Cutting a C₁₄H₁₄ dianion with one hexagon into fragments: lower bounds in the Hubbard model

The neutral parent is C₁₄H₁₄, with the SMILES [CH2]C(=C)C1=CC(=C)C(=C)C(C=C)=C1[CH2]. Its 14 carbons, numbered in that order, have one π orbital each, and the 14 bonds are 1–2–3, 4–5–6–7, 8–9, 10–11–12, 13–14, 2–4, 4–13, 6–8, 8–10 and 10–13. The Hamiltonian is H = −t Σ hᵢⱼ + U Σ nᵢ↑nᵢ↓, where hᵢⱼ = Σσ (c†ᵢσ cⱼσ + h.c.) hops along a bond. Here t = 1 and U = 4, so energies are in units of t.

We bound E₀, the lowest energy of this finite lattice model with 16 π electrons, using interacting pieces of at most six atoms.

Bounds are rounded outwards (lower ones down, upper ones up, after a tiny safety margin that can shift even round values). Gaps and percentages come from the printed numbers.

From above, the best determinant found, with Sᶻ = 1, gives −0.096 and a matrix-product state of bond dimension 200 gives E₀ ≤ −1.841, with a hopping energy of −13.4. For a lower bound, put xᵢ = nᵢ − 1 and qᵢ = xᵢ²/2. Since Σxᵢ = 2, the on-site terms equal 4Σqᵢ + 4, and any multiple μ(Σxᵢ − 2) can be subtracted. If H is cut into pieces, E₀ is at least the sum of their lowest eigenvalues, each taken over all electron numbers N and spins S (Anderson's bound).

Start with the bonds. Each term is shared equally among those of the 14 pieces that contain it. Here μ = 2.4, which leaves a constant of 8.8. Like pieces share a row.

piece | how many | N, S | energy ≥
−h₁₂ + 4q₁ + (4/3)q₂ − 2.4x₁ − 0.8x₂ | 5 | 3, 1/2 | −1.276
−h₂₄ + (4/3)(q₂ + q₄) − 0.8(x₂ + x₄) | 5 | 2, 0 | −1.442
−h₄₅ + (4/3)q₄ + 2q₅ − 0.8x₄ − 1.2x₅ | 3 | 2, 0 | −1.350
−h₁₁,₁₂ + 2q₁₁ + 4q₁₂ − 1.2x₁₁ − 2.4x₁₂ | 1 | 3, 1/2 | −1.305

So E₀ ≥ 8.8 − 5×1.276 − 5×1.442 − 3×1.350 − 1.305 = −10.145. The pieces' ground states disagree: ⟨q₁₁⟩ is 0.158 in {10, 11} but 0.225 in {11, 12} (the symmetry-averaged trial state has 0.143). Moving a little of a term to the piece where it contributes the higher energy raises the sum.

The next table tunes the shares, then adds a free-electron piece that spans the whole graph (its minimum is −Σ|one-electron levels|), and then lets overlapping pieces trade terms Sᵢ·Sⱼ, xᵢxⱼ and longer hops that cancel in the sum. Each entry has its own tuned μ. A piece that lies inside a larger one is dropped. A linking piece is a bond that those rings miss, with its neighbours if that makes at most six.

pieces | how many | atoms in each | equal | tuned | free piece | trades | gap/hopping energy | seconds
bonds | 14 | 2 | −9.965 | −9.812 | −5.707 | −5.707 | 29% | 2.5
stars (an atom and its neighbours) | 8 | 3–4 | −3.796 | −2.947 | −2.947 | −2.888 | 7.8% | 4.1
connected triples | 20 | 3 | −5.771 | −5.003 | −4.384 | −4.166 | 17% | 7.1
hexagons with linking pieces | 6 | 4–6 | −3.570 | −2.681 | −2.681 | −2.562 | 5.4% | 17
connected sets of four | 32 | 4 | −5.511 | −2.917 | −2.917 | −2.821 | 7.3% | 36
bonds with all their neighbours | 8 | 5–6 | −3.893 | −2.502 | −2.502 | −2.311 | 3.5% | 51

For the bonds with all their neighbours, the three steps remove 68%, 0% and 9% of the equal shares' gap.

Here is a whole certificate on the bonds with all their neighbours, with the shares from the column “tuned” rounded. Here μ = 1.22, which leaves a constant of 6.44. A piece's slack is its mean in the trial state less its bound.

piece | copies | N, S | energy ≥ | slack
−(h₁₂ + h₂₃) − 0.87h₂₄ − 0.5h₄₅ − 0.24h₄,₁₃ + 4(q₁ + q₃) + 3.94q₂ + 2.25q₄ + 0.99q₅ + 0.1q₁₃ − 1.22(x₁ + x₂ + x₃) − 0.65x₄ − 0.31x₅ + 0.01x₁₃ | 1 | 7, 1/2 | −2.167 | 0.134
0.01q₅ | 1 | 1, 1/2 | −0.001 | 0.003
−0.13h₂₄ − 0.26h₄₅ − 0.63h₄,₁₃ − 0.49h₁₀,₁₃ − 0.76h₁₃,₁₄ + 0.06q₂ + 1.34q₄ + 0.49q₅ + 0.46q₁₀ + 2.74q₁₃ + 3.05q₁₄ − 0.4x₄ − 0.15x₅ − 0.11x₁₀ − 0.89x₁₃ − 0.91x₁₄ | 1 | 7, 1/2 | −1.478 | 0.141
−0.24h₄₅ − 0.58h₅₆ − 0.5h₆₇ − 0.23h₆₈ + 0.32q₄ + 1.79q₅ + 1.86q₆ + 1.97q₇ + 0.14q₈ − 0.15x₄ − 0.56x₅ − 0.57x₆ − 0.6x₇ − 0.01x₈ | 1 | 6, 0 | −1.020 | 0.090
−0.13h₄,₁₃ − 0.06(h₈,₁₀ + h₁₀,₁₁) − 0.21h₁₀,₁₃ − 0.24h₁₃,₁₄ + 0.09(q₄ + q₁₁) + 0.06q₈ + 0.48q₁₀ + 0.85q₁₃ + 0.95q₁₄ − 0.02x₄ − 0.01(x₈ + x₁₁) − 0.17x₁₀ − 0.3x₁₃ − 0.31x₁₄ | 1 | 7, 1/2 | −0.465 | 0.046
−0.42h₅₆ − 0.5h₆₇ − 0.72h₆₈ − 0.88h₈₉ − 0.53h₈,₁₀ + 0.72q₅ + 2.12q₆ + 2.03q₇ + 3.06q₈ + 3.52q₉ + 0.53q₁₀ − 0.2x₅ − 0.65x₆ − 0.62x₇ − 1.01x₈ − 1.07x₉ − 0.14x₁₀ | 1 | 7, 1/2 | −1.926 | 0.106
−0.05h₆₈ − 0.12h₈₉ − 0.11h₈,₁₀ − 0.04h₁₀,₁₁ − 0.03h₁₀,₁₃ + 0.02q₆ + 0.41q₈ + 0.48q₉ + 0.27q₁₀ + 0.05q₁₁ + 0.03q₁₃ − 0.14x₈ − 0.15x₉ − 0.09x₁₀ − 0.01(x₁₁ + x₁₃) | 1 | 7, 1/2 | −0.234 | 0.023
−0.3h₈,₁₀ − 0.9h₁₀,₁₁ − 0.27h₁₀,₁₃ − h₁₁,₁₂ + 0.33q₈ + 2.26q₁₀ + 3.86q₁₁ + 4q₁₂ + 0.28q₁₃ − 0.05x₈ − 0.71x₁₀ − 1.2x₁₁ − 1.22x₁₂ − 0.03x₁₃ | 1 | 5, 1/2 | −1.669 | 0.135

So E₀ ≥ 6.44 − 2.167 − 0.001 − 1.478 − 1.020 − 0.465 − 1.926 − 0.234 − 1.669 = −2.520. The slacks add up to 0.678, which is this certificate's gap up to rounding, and 21% of that lies in the piece on {2, 4, 5, 10, 13, 14}. The best entry in the table of all the cuts gives −2.311 ≤ E₀ ≤ −1.841.